38 particles with the logarithmic repulsion −ln r in a periodic 2D cell

38 identical classical particles lie in a periodic cell of area 38, which is a 1 : √3 rectangle. They and their images interact by v(r) = −ln r, in a uniform neutralizing background. Enclose e₀, the least value of the energy per particle e.

Bounds, including the one on the difference from the infinite crystal, are rounded outwards (lower ones down, upper ones up). Gaps come from the printed bounds.

The edges are 4.684, 8.113, and the wave exp(2πik·x) with indices (n₁ n₂) has k² = q/65.818, where q = 3n₁² + n₂². Take Ewald's split v = s + w with s = ½E₁(πr²), and let a hat denote the Fourier transform. Then e = b + ½ Σ s(r) + ½ Σ m ŵ(k). The first sum is over a particle's partners and images, averaged over particles, and the second over k ≠ 0, with m = |Σ exp(2πik·x)|²/1444. The constant is b = [−ŝ(0) − w(0)]/2 = −0.680486388. Both sums are nonnegative, so e₀ ≥ −0.6805.

A Bravais lattice fits if its reciprocal basis has integer indices with determinant ±38. The best found are:
basis | q | first three r (partners) | ½ Σ s | ½ Σ m ŵ | e, at most
(3 7) (2 −8) | 76, 76 | 1.075 (6), 1.861 (6), 2.149 (6) | 0.00893432 | 0.01099335 | −0.66055871
(1 8) (5 2) | 67, 79 | 1.009 (2), 1.096 (2), 1.13 (2) | 0.009449 | 0.011706 | −0.65933
(2 7) (4 −5) | 61, 73 | 0.963 (2), 1.053 (2), 1.304 (2) | 0.01127 | 0.01423 | −0.65498
(4 −3) (2 8) | 57, 76 | 0.931 (2), 1.075 (2), 1.422 (4) | 0.012557 | 0.016038 | −0.65189
None of 304 numerical descents beats the first.

Following Delsarte and Yudin, move a function g(x) = Σ g_k cos(2πk·x)/38 from the first sum to the second. Both stay nonnegative if g lies below s summed over images and g_k ≥ −ŵ(k), and the bound rises by [g₀ − g(0)]/2. Linear programs find g, and Taylor bounds on boxes prove the inequality. Gaps are relative to the 0.0199 between b and the upper bound. Unused waves have g_k = 0, so their ½ Σ m ŵ is dropped, which is listed for the best trial on the same scale. The relaxed (dual) optimum can give an unused wave an impossible m ≤ −0.002, and the first with k² < 5.5 is named.
q up to | waves | lower bound | gap | dropped | violated | seconds
21 | 40 | −0.6783 | 89% | 55% | m(0 5) = −0.44 | 0.1
43 | 78 | −0.6731 | 63% | 55% | m(2 6) = −0.42 | 0.2
73 | 128 | −0.6718 | 56% | 55% | m(4 7) = −0.12 | 0.3
147 | 262 | −0.6606512 | 0.46% | under 0.1% | m(3 11) = −0.076 | 1.5 (second of two passes)
219 | 400 | −0.66056187 | 0.016% | under 0.1% | – | 5.0 (second of two passes)
331 | 600 | −0.66055886 | 0.00075% | under 0.1% | – | 1.4 (second of two passes)
So −0.66055886 ≤ e₀ ≤ −0.66055871. The smallest gaps also reflect the solver's tolerance, which tightens from row to row.

Some waves of the best certificate, with m averaged over those related by symmetry (uncertified; 0 means zero within the solvers' tolerance):
indices | number | q | k | ŵ | ŵ + g_k | m, relaxed | m, trial
(0 1) | 2 | 1 | 0.123 | 9.99 | 9.98 | 0 | 0
(1 0) | 2 | 3 | 0.213 | 3.03 | 3.02 | 0 | 0
(0 2) | 2 | 4 | 0.247 | 2.16 | 2.16 | 0 | 0
(4 3) | 4 | 57 | 0.931 | 0.0121 | 0.00215 | 0 | 0
(2 7) | 4 | 61 | 0.963 | 0.00934 | 0.00099 | 0 | 0
(3 6) | 4 | 63 | 0.978 | 0.00822 | 0.00058 | 0 | 0
(0 8) | 2 | 64 | 0.986 | 0.00771 | 0.00037 | 0 | 0
(4 4) | 4 | 64 | 0.986 | 0.00771 | 0.00014 | 0 | 0
(1 8) | 4 | 67 | 1.009 | 0.00639 | 1.8×10⁻⁷ | 0 | 0
(4 5) | 4 | 73 | 1.053 | 0.00440 | 4.7×10⁻⁸ | 0 | 0
(5 0) | 2 | 75 | 1.067 | 0.00389 | 2.0×10⁻⁷ | 0 | 0
(2 8) | 4 | 76 | 1.075 | 0.00366 | 0 | 0.50 | 0.50
(3 7) | 4 | 76 | 1.075 | 0.00366 | 0 | 0.50 | 0.50
(5 1) | 4 | 76 | 1.075 | 0.00366 | 0 | 0.50 | 0.50
(5 2) | 4 | 79 | 1.096 | 0.00305 | 8.6×10⁻⁸ | 0 | 0
(0 9) | 2 | 81 | 1.109 | 0.00271 | 2.2×10⁻⁷ | 0 | 0
(1 9) | 4 | 84 | 1.130 | 0.00226 | 1.9×10⁻⁷ | 0 | 0
(4 6) | 4 | 84 | 1.130 | 0.00226 | 2.9×10⁻⁷ | 0 | 0
(5 3) | 4 | 84 | 1.130 | 0.00226 | 6.6×10⁻⁷ | 0 | 0
(3 8) | 4 | 91 | 1.176 | 0.00150 | 0.00029 | 0 | 0

The infinite triangular crystal has e = −0.66055871. The trial matches that, and nothing in this cell is more than 1.5×10⁻⁷ lower.